Ising model on the trellis lattice, with J₁, J₂, J₂′, J₃, J₅ and h

The infinite trellis lattice has sites (0,0), (0,1), repeated with periods (2,0) and (1,2), with metric R² = x² + 3y². Each site has a spin σ = ±1, and H = Σ J σᵢσⱼ − Σ h σᵢ, counting each pair once, with couplings labelled by symmetry class.

class | R² | example | pairs per site
1 | 3 | (0,0) to (0,1) | 1/2
2 | 4 | (1,−1) to (0,0) | 1
2′ | 4 | (0,0) to (2,0) | 1
3 | 7 | (0,0) to (2,1) | 1
5 | 13 | (0,0) to (1,2) | 2

Bound the ground-state energy per site, E₀, for (J₁, J₂, J₂′, J₃, J₅, h) = (4, 3, 2, −1, −1, 8), (4, 2, 1, −1, 1, 7), (12, −6, 7, 1, −3, 14), (5, 1, 1, 1, 1, 14), (8, 1, 3, 3, 2, 19) and (10, 9, 8, 10, 3, 25).

With spatial averages M = ⟨σ⟩ and C = ⟨σᵢσⱼ⟩, the energy per site is E = (1/2)J₁C₁ + J₂C₂ + J₂′C₂′ + J₃C₃ + 2J₅C₅ − hM. An inequality that holds in every state of a small cluster can be averaged over all the cluster's symmetry images. That makes it a linear constraint on these moments in any configuration, periodic or not. Below, a, b, c, … are the values on a cluster's sites, in order, and brackets give the classes of their pairs. Each step adds a constraint that the last optimum violates, and minimizes E again. The steps were picked from a wider search, with the final certificate known.

For (4, 3, 2, −1, −1, 8), E = −8M + 2C₁ + 3C₂ + 2C₂′ − C₃ − 2C₅. Term by term, E ≥ −18 at the moments (M, C₁, C₂, C₂′, C₃, C₅) = (1, −1, −1, −1, 1, 1).
On the pair a (1,−1), b (0,0) [in class 2], L₁ = ⟨(1−a)(1−b)⟩ = 1 − 2M + C₂ ≥ 0. It was −2 at the last optimum; now linear programming gives E ≥ −12 at (1, −1, 1, −1, 1, 1).
On (0,0), (2,0) [in class 2′], L₂ = ⟨(1−a)(1−b)⟩ = 1 − 2M + C₂′ ≥ 0. It was −2; now E ≥ −10 at (0, −1, −1, −1, 1, 1).
On the triangle a (1,−2), b (0,0), c (2,0) [bc in class 2′; ab, ac in 5], ⟨(b+c−a)²⟩ = 3 + 2C₂′ − 4C₅ ≥ 1, as the sum is odd, so L₃ = 1 + C₂′ − 2C₅ ≥ 0. It was −2; now E ≥ −8 at (1, −1, 1, 1, 1, 1).
On (0,0), (0,1) [in class 1], L₄ = ⟨(1−a)(1−b)⟩ = 1 − 2M + C₁ ≥ 0. It was −2, but (0, −1, −1, −1, 1, 0) still reaches −8.
On (1,−1), (0,0), (2,0) [ab, ac in 2; bc in 2′], (a+b+c)² ≥ 1 gives L₅ = 1 + 2C₂ + C₂′ ≥ 0. It was −2; now E ≥ −20/3 at (1/3, −1/3, −1/3, −1/3, 1, 1/3).
On (0,0), (2,1), (1,2) [bc in 2; ab in 3; ac in 5], (b+c−a)² ≥ 1 gives L₆ = 1 + C₂ − C₃ − C₅ ≥ 0. It was −2/3; now E ≥ −6 at (1/3, −1/3, −1/3, −1/3, 1/3, 1/3).
The certificate is E + 6 = L₁ + L₂ + (1/2)L₃ + 2L₄ + (1/2)L₅ + L₆, in which no term is negative. From above, a search of periodic cells suggests σ = −1 only where 2x − y ≡ 0, 1 mod 6 (6-site cell). Per cell 2 of 3, 4 of 6, 4 of 6, 2 of 6 and 4 of 12 pairs are antiparallel, which matches the optimum, so E₀ = −6.
Relative to the ordering energy (a uniformly random configuration’s energy minus this one’s), 6, the gap went 200%, 100%, 67%, 33%, 33%, 11%, 0, and dropping one constraint reopens it to 33% (L₁), 17% (L₂), 11% (L₃), 33% (L₄), 17% (L₅) or 11% (L₆). For general couplings the multipliers are (J₂ + 2J₃ + h − J₁ − 2J₂′ − 2J₅)/3 on L₁, (4J₂′ + 4J₅ + h − J₁ − 2J₂ − 4J₃)/6 on L₂, (J₃ − 2J₅)/2 on L₃, J₁/2 on L₄, (J₁ + 2J₂ + 2J₂′ + J₃ + 2J₅ − h)/6 on L₅ and −J₃ on L₆. Varying J₃ alone, the proof holds for −2 ≤ J₃ ≤ 0.

For (4, 2, 1, −1, 1, 7), E = −7M + 2C₁ + 2C₂ + C₂′ − C₃ + 2C₅. With L₁ to L₆, E ≥ −7 at (1/3, −1/3, −1/3, −1/3, 1, −1).
On (0,0), (1,2) [in class 5], L₇ = ⟨(1−a)(1−b)⟩ = 1 − 2M + C₅ ≥ 0. It was −2/3; now E ≥ −6 at (0, −1, −1, 1, 1, −1).
On (0,0), (2,0), (0,1) [ac in 1; ab in 2′; bc in 3], (a−b+c)² ≥ 1 gives L₈ = 1 + C₁ − C₂′ − C₃ ≥ 0. It was −2, but (0, −1, 0, −1, 1, −1) still reaches −6.
On the sites of L₃, (a+b+c)² ≥ 1 gives L₉ = 1 + C₂′ + 2C₅ ≥ 0. It was −2; now E ≥ −17/3 at (1/3, −1/3, −1/3, −1/3, 1, −1/3).
On a (0,0), b (0,1), c (−1,2), d (1,2) [ab in 1; bc, bd in 2; cd in 2′; ac, ad in 5], ⟨(a+b+c+d−1)²⟩ = 5 − 8M + 2C₁ + 4C₂ + 2C₂′ + 4C₅ ≥ 1, so L₁₀ = 2 − 4M + C₁ + 2C₂ + C₂′ + 2C₅ ≥ 0. It was −4/3; now E ≥ −9/2 at (1/2, 0, 0, 0, 1, 0).
The certificate is E + 9/2 = (1/4)L₁ + (9/8)L₂ + (1/8)L₄ + (1/4)L₇ + L₈ + (7/8)L₁₀. Take σ = −1 only at (0,0), (2,1), with periods (4,0), (2,4) (8-site cell). Per cell 2 of 4, 4 of 8, 4 of 8, 0 of 8 and 8 of 16 pairs are antiparallel, which matches the optimum, so E₀ = −9/2.
Relative to the ordering energy, 9/2, the gap went 56%, 33%, 33%, 26%, 0, and dropping one constraint reopens it to 2.2% (L₂), 3.7% (L₄), 11% (L₇) or 26% (L₁₀). Dropping just L₁ or L₈ costs nothing. As C₁ = −(1/2)L₁ − (1/4)L₂ + (3/4)L₄ − (1/2)L₇ + (1/4)L₁₀, any configuration within ε of E₀ has −2ε ≤ C₁ ≤ 6ε.

For (12, −6, 7, 1, −3, 14), E = −14M + 6C₁ − 6C₂ + 7C₂′ + C₃ − 6C₅. With L₁ to L₁₀, E ≥ −20 at (0, −1, 1, −1, −1, 0).
On (0,0), (0,1), (1,2) [ab in 1; bc in 2; ac in 5], (a+b−c)² ≥ 1 gives L₁₁ = 1 + C₁ − C₂ − C₅ ≥ 0. It was −1; now E ≥ −14 at (1, 1, 1, 1, −1, 1).
On (0,0), (2,1) [in class 3], L₁₂ = ⟨(1−a)(1−b)⟩ = 1 − 2M + C₃ ≥ 0. It was −2, but (0, −1, 0, −1, −1, 0) still reaches −14.
On the sites of L₈, (a+b+c)² ≥ 1 gives L₁₃ = 1 + C₁ + C₂′ + C₃ ≥ 0. It was −2; now E ≥ −68/5 at (1/5, 1/5, 1, −3/5, −3/5, 1/5).
On the sites of L₅, (b+c−a)² ≥ 1 gives L₁₄ = 1 − 2C₂ + C₂′ ≥ 0. It was −8/5; now E ≥ −40/3 at (1/3, −1/3, 1/3, −1/3, −1/3, 1/3).
On a (1,−1), b (0,0), c (2,0), d (0,1) [bd in 1; ab, ac in 2; bc in 2′; cd in 3; ad in 5], ⟨(b+c+d−a−1)²⟩ = 5 − 4M + 2C₁ − 4C₂ + 2C₂′ + 2C₃ − 2C₅ ≥ 1, so L₁₅ = 2 − 2M + C₁ − 2C₂ + C₂′ + C₃ − C₅ ≥ 0. It was −2/3; now E ≥ −64/5 at (1/5, −3/5, 1/5, −3/5, 1/5, 1/5).
On the rectangle a (0,0), b (2,0), c (0,1), d (2,1) [ac, bd in 1; ab, cd in 2′; ad, bc in 3], ⟨(a+b+c+d−1)²⟩ = 5 − 8M + 4C₁ + 4C₂′ + 4C₃ ≥ 1, so L₁₆ = 1 − 2M + C₁ + C₂′ + C₃ ≥ 0. It was −2/5; now E ≥ −38/3 at (1/3, −1/3, 1/3, −1/3, 1/3, 1/3).
The certificate is E + 38/3 = L₂ + (8/3)L₃ + 5L₄ + (7/3)L₁₄ + (2/3)L₁₅ + (1/3)L₁₆. Take σ = −1 only where x + y ≡ 0 mod 3 (6-site cell). Per cell 2 of 3, 2 of 6, 4 of 6, 2 of 6 and 4 of 12 pairs are antiparallel, which matches the optimum, so E₀ = −38/3.
Relative to the ordering energy, 38/3, the gap went 58%, 11%, 11%, 7.4%, 5.3%, 1.1%, 0, and dropping one constraint reopens it to 5.3% (L₂), 2.6% (L₃), 1.1% (L₄), 2.6% (L₁₅) or 1.1% (L₁₆). Dropping just L₁₄ costs nothing. The simpler choice of σ = −1 only where 2x − y ≡ 0, 3 mod 8 (4-site cell) has moments (0, −1, 0, −1, 1, 0), so the certificate's nonzero term is L₁₅ = 1, and it lies (2/3)·1 = 2/3 above the lower bound.

For (5, 1, 1, 1, 1, 14), E = −14M + (5/2)C₁ + C₂ + C₂′ + C₃ + 2C₅. With L₁ to L₁₆, E ≥ −7 at (1/2, 0, 0, 0, 0, 0).
On a (0,0), b (2,0), c (0,1), d (2,1), e (1,2) [ac, bd in 1; ce, de in 2; ab, cd in 2′; ad, bc in 3; ae, be in 5], ⟨(a+b+c+d+e−2)²⟩ = 9 − 20M + 4C₁ + 4C₂ + 4C₂′ + 4C₃ + 4C₅ ≥ 1, so L₁₇ = 2 − 5M + C₁ + C₂ + C₂′ + C₃ + C₅ ≥ 0. It was −1/2; now E ≥ −69/10 at (3/5, 1/5, 1/5, 1/5, 1/5, 1/5).
The certificate is E + 69/10 = (4/5)L₁ + (4/5)L₂ + (23/10)L₄ + (9/5)L₇ + (4/5)L₁₂ + (1/5)L₁₇. Take σ = −1 only where 4x + y ≡ 0, 7 mod 10 (10-site cell). Per cell 2 of 5, 4 of 10, 4 of 10, 4 of 10 and 8 of 20 pairs are antiparallel, which matches the optimum, so E₀ = −69/10.
Relative to the ordering energy, 69/10, the gap went 1.4%, 0, and dropping one constraint reopens it to 6.6% (L₁), 6.6% (L₂), 19% (L₄), 52% (L₇), 6.6% (L₁₂) or 1.4% (L₁₇). For general couplings the multipliers are (3J₂ + h − J₁ − 2J₂′ − 2J₃ − 4J₅)/5 on L₁, (3J₂′ + h − J₁ − 2J₂ − 2J₃ − 4J₅)/5 on L₂, (3J₁ − 4J₂ − 4J₂′ − 4J₃ − 8J₅ + 2h)/10 on L₄, (6J₅ + h − J₁ − 2J₂ − 2J₂′ − 2J₃)/5 on L₇, (3J₃ + h − J₁ − 2J₂ − 2J₂′ − 4J₅)/5 on L₁₂ and (J₁ + 2J₂ + 2J₂′ + 2J₃ + 4J₅ − h)/5 on L₁₇. Varying h alone, the proof holds for 10 ≤ h ≤ 15. Below 10 the structure is beaten by σ = −1 only where y ≡ 0 mod 3 (6-site cell), with moments (1/3, −1/3, −1/3, 1, −1/3, −1/3). Above 15 it is beaten by σ = +1 everywhere, with moments (1, 1, 1, 1, 1, 1).

For (8, 1, 3, 3, 2, 19), E = −19M + 4C₁ + C₂ + 3C₂′ + 3C₃ + 4C₅. With L₁ to L₁₇, E ≥ −9 at (1/2, 0, 1/2, 0, 0, 0).
The certificate is E + 9 = (1/2)L₂ + (3/2)L₄ + 3L₇ + (1/2)L₁₂ + (3/2)L₁₆ + L₁₇. Take σ = −1 only at (0,0), (1,3), with periods (4,0), (2,4) (8-site cell). Per cell 2 of 4, 2 of 8, 4 of 8, 4 of 8 and 8 of 16 pairs are antiparallel, which matches the optimum, so E₀ = −9.
Relative to the ordering energy, 9, dropping one constraint reopens the gap to 5.6% (L₄), 33% (L₇), 2.2% (L₁₆) or 5.6% (L₁₇). Dropping just L₂ or L₁₂ costs nothing. As C₂ = 1/2 − (1/4)L₂ − (1/4)L₄ − L₇ − (1/4)L₁₂ − (3/4)L₁₆ + L₁₇, any configuration within ε of E₀ has 1/2 − (1/2)ε ≤ C₂ ≤ 1/2 + ε.

For (10, 9, 8, 10, 3, 25), E = −25M + 5C₁ + 9C₂ + 8C₂′ + 10C₃ + 6C₅. With L₁ to L₁₇, E ≥ −35/2 at (0, 0, −1/2, 0, −1, −1/2).
On the sites of L₆, (a+b+c)² ≥ 1 gives L₁₈ = 1 + C₂ + C₃ + C₅ ≥ 0. It was −1; now E ≥ −79/5 at (1/5, 3/5, −1/5, −3/5, −3/5, −1/5).
On a (0,0), b (−2,1), c (0,1), d (2,1), e (−1,2), f (1,2), g (3,2), k (1,3), add these lines, whose means follow the arrows:
  −2(a + b + c + d + e + f + g + k) → −16M
  2(ac + fk) → 4C₁
  3(ce + df) + 2(be + cf + dg) → 12C₂
  2(bc + cd + ef + fg) → 8C₂′
  2(ab + ad + ek + gk) → 8C₃
  ae + af + ck + dk → 4C₅
Over 2⁸ states the least sum is −12, so L₁₉ = 3 − 4M + C₁ + 3C₂ + 2C₂′ + 2C₃ + C₅ ≥ 0. It was −2/5; now E ≥ −149/10 at (1/5, 2/5, −1/10, −2/5, −3/5, −3/10).
On a cluster of 12 sites, optimized weights (not listed), checked on all 2¹² states, give L₂₀ = 45 − 80M + 17C₁ + 28C₂ + 28C₂′ + 30C₃ + 20C₅ ≥ 0. It was −11/5; now E ≥ −101/7 at (1/5, 3/35, −9/35, −3/35, −3/5, −1/7).
On a (−1,−2), b (1,−2), c (−3,−1), d (−1,−1), e (1,−1), f (3,−1), g (−2,0), k (0,0), l (2,0), m (−2,1), o (0,1), p (2,1), r (−3,2), s (−1,2), t (1,2), u (3,2), v (−1,3), w (1,3), add:
  −(c + f + r + u) − 2(a + b + d + e + s + t + v + w) − 3(g + l + m + p) − 4(k + o) → −40M
  2(gm + ko + lp) + ad + be + sv + tw → 10C₁
  2(dg + dk + ek + el + ms + os + ot + pt) + cg + fl + mr + pu → 20C₂
  2(gk + kl + mo + op) + ab + cd + ef + rs + tu + vw → 14C₂′
  2(go + km + kp + lo) + ac + ae + bd + bf + rv + sw + tv + uw → 16C₃
  ag + ak + bk + bl + dm + ep + gs + lt + mv + ov + ow + pw → 12C₅
Over 2¹⁸ states the least sum is −24, so L₂₁ = 12 − 20M + 5C₁ + 10C₂ + 7C₂′ + 8C₃ + 6C₅ ≥ 0. It was −2/5; now E ≥ −43/3 at (1/3, 1, −1/3, −1/3, −1/3, −1/3).
The certificate is E + 43/3 = (17/14)L₁₂ + (5/42)L₁₈ + (1/6)L₁₉ + (3/14)L₂₀ + (5/21)L₂₁. Take σ = −1 only where x ≡ 0 mod 3 (6-site cell). Per cell 0 of 3, 4 of 6, 4 of 6, 4 of 6 and 8 of 12 pairs are antiparallel, which matches the optimum, so E₀ = −43/3.
Relative to the ordering energy, 43/3, the gap went 22%, 10%, 4.0%, 0.66%, 0, and dropping one constraint reopens it to 5.9% (L₁₂), 0.20% (L₁₈), 0.29% (L₁₉), 2.7% (L₂₀) or 0.66% (L₂₁). The simpler choice of σ = −1 only where 2x − y ≡ 0, 7 mod 8 (4-site cell) has moments (0, 1, 0, −1, −1, 0), so the certificate's nonzero terms are L₂₀ = 4 and L₂₁ = 2, and it lies (3/14)·4 + (5/21)·2 = 4/3 above the lower bound.

The searches whose results were kept took 3 s.